Ground-state bootstrap of three coupled Kerr oscillators

Bosonic modes a, b and c have, with no cut-off on the number of quanta,
  H = a†²a² − 3a†a + b†²b² − 3b†b + c†²c² − 3c†c − 0.25(a†b + b†a) − 0.25(b†c + c†b) − 0.25(a†c + c†a).
Bound its lowest eigenvalue E₀ on both sides.

Bounds, including derived ones, are rounded outwards (lower ones down, upper ones up). Widths, growth factors and percentages come from the printed numbers.

H conserves a†a + b†b + c†c. Means are taken in a ground state, averaged over all phase rotations that fix H, (b, c) → (c, b), (a, b) → (b, a) and complex conjugation, so they are real. The equations of motion are
  [a, H] = 2a†a² − 3a − 0.25b − 0.25c
  [b, H] = 2b†b² − 0.25a − 3b − 0.25c
  [c, H] = 2c†c² − 0.25a − 0.25b − 3c
No operator lowers the ground energy, so ⟨O†[H, O]⟩ ≥ 0:
  O = a: −2⟨a†²a²⟩ + 3⟨a†a⟩ + 0.25⟨b†a⟩ + 0.25⟨c†a⟩ ≥ 0
  O = a†: 2⟨a†²a²⟩ + ⟨a†a⟩ − 0.25⟨b†a⟩ − 0.25⟨c†a⟩ − 3 ≥ 0
  O = a†a: 0.25⟨b†a⟩ + 0.25⟨c†a⟩ ≥ 0
  O = a†b: 2⟨a†²b†a²b⟩ − 2⟨a†b†²ab²⟩ + 0.25⟨a†b†a²⟩ + 4⟨a†b†ab⟩ + 0.25⟨a†c†ab⟩ − 0.25⟨b†²ab⟩ − 0.25⟨b†c†ab⟩ − 2⟨b†²b²⟩ + 0.25⟨b†a⟩ + 0.25⟨c†b⟩ ≥ 0

With squares only, the optimum has ⟨(a†a + b†b + c†c − 6)(a†a + b†b + c†c − 7)⟩ = −0.24, which no whole number of quanta allows. Imposing the sign of such products, near the mean numbers that diagonalization gives for the Kerr modes and their total, closes 23% of its distance from the best upper bound found below.

By themselves, squares O†O with O above degree 2 add nothing, since their leading terms can't cancel. They count in the rows that impose both ⟨O†O⟩ ≥ 0 and ⟨O†[H, O]⟩ ≥ 0, which do not use the products. The table has the least and greatest ⟨H⟩ that the constraints allow, for all O up to a degree, from exactly checked semidefinite duals. The width between them is relative to 4.08, the best upper bound's gain over the best coherent state, whose energy is about −9.187.

constraints | free moments | lower | upper | width | seconds
squares only | 8 | −13.498 | none | — | 0.09
squares and such products | 8 | −13.444 | none | — | 0.2
both, degree 2 | 15 | −13.47 | −3.95 | 2.3 | 0.2
both, degree 3 | 35 | −13.40 | −12.00 | 0.34 | 0.7
both, degree 4 | 65 | −13.306 | −12.86 | 0.11 | 4

A trial state with 18 oscillator states a mode gives E₀ ≤ −13.267. With constraints left out at degree 4, each bound's distance from the opposite end of the best interval, [−13.306, −13.267], grows by the factor in brackets:

restriction | lower | upper
O above degree 2 only annihilates | −13.47 (×5.2) | −3.95 (×21)
O above degree 2 has at most one creation operator | −13.366 (×2.5) | −5.13 (×18)
no O above degree 2 mixes modes | −13.43 (×4.2) | −10.87 (×5.5)
⟨O†[H, O]⟩ ≥ 0 only to degree 3, stationarity kept | −13.314 (×1.2) | −12.65 (×1.5)
⟨O†O⟩ only to degree 3 | −13.362 (×2.4) | −12.56 (×1.7)

With ⟨H⟩ at most the trial state's energy, the constraints bound other means, beside uncertified values.

mean of | certified at degree 4 | an optimum with squares only
a†a | [1.99, 2.28] | 2.17
a†²a² | [2.30, 3.29] | 2.79
a†b + b†a | [2.90, 3.50] | 3.17
a†b†ab | [3.8, 5.0] | 4.57

The best coherent state, rounded to a = −1.3, b = −1.3 and c = −1.3, gives E₀ ≤ −9.176. On the Fock states |1, 2, 3⟩, |2, 1, 3⟩, |2, 2, 2⟩, |3, 1, 2⟩, |3, 2, 1⟩,
  H = [−10, −0.5, −0.25√6, 0, 0; −0.5, −10, −0.25√6, −0.75, 0; −0.25√6, −0.25√6, −12, −0.25√6, −0.25√6; 0, −0.75, −0.25√6, −10, −0.5; 0, 0, −0.25√6, −0.5, −10],
and the vector (0.28, 0.37, 1, 0.37, 0.28) gives E₀ ≤ −12.79. The ratio ⟨a†²a²⟩/⟨a†a⟩² is in [0.44, 0.84], so the number distribution is narrower than Poisson's.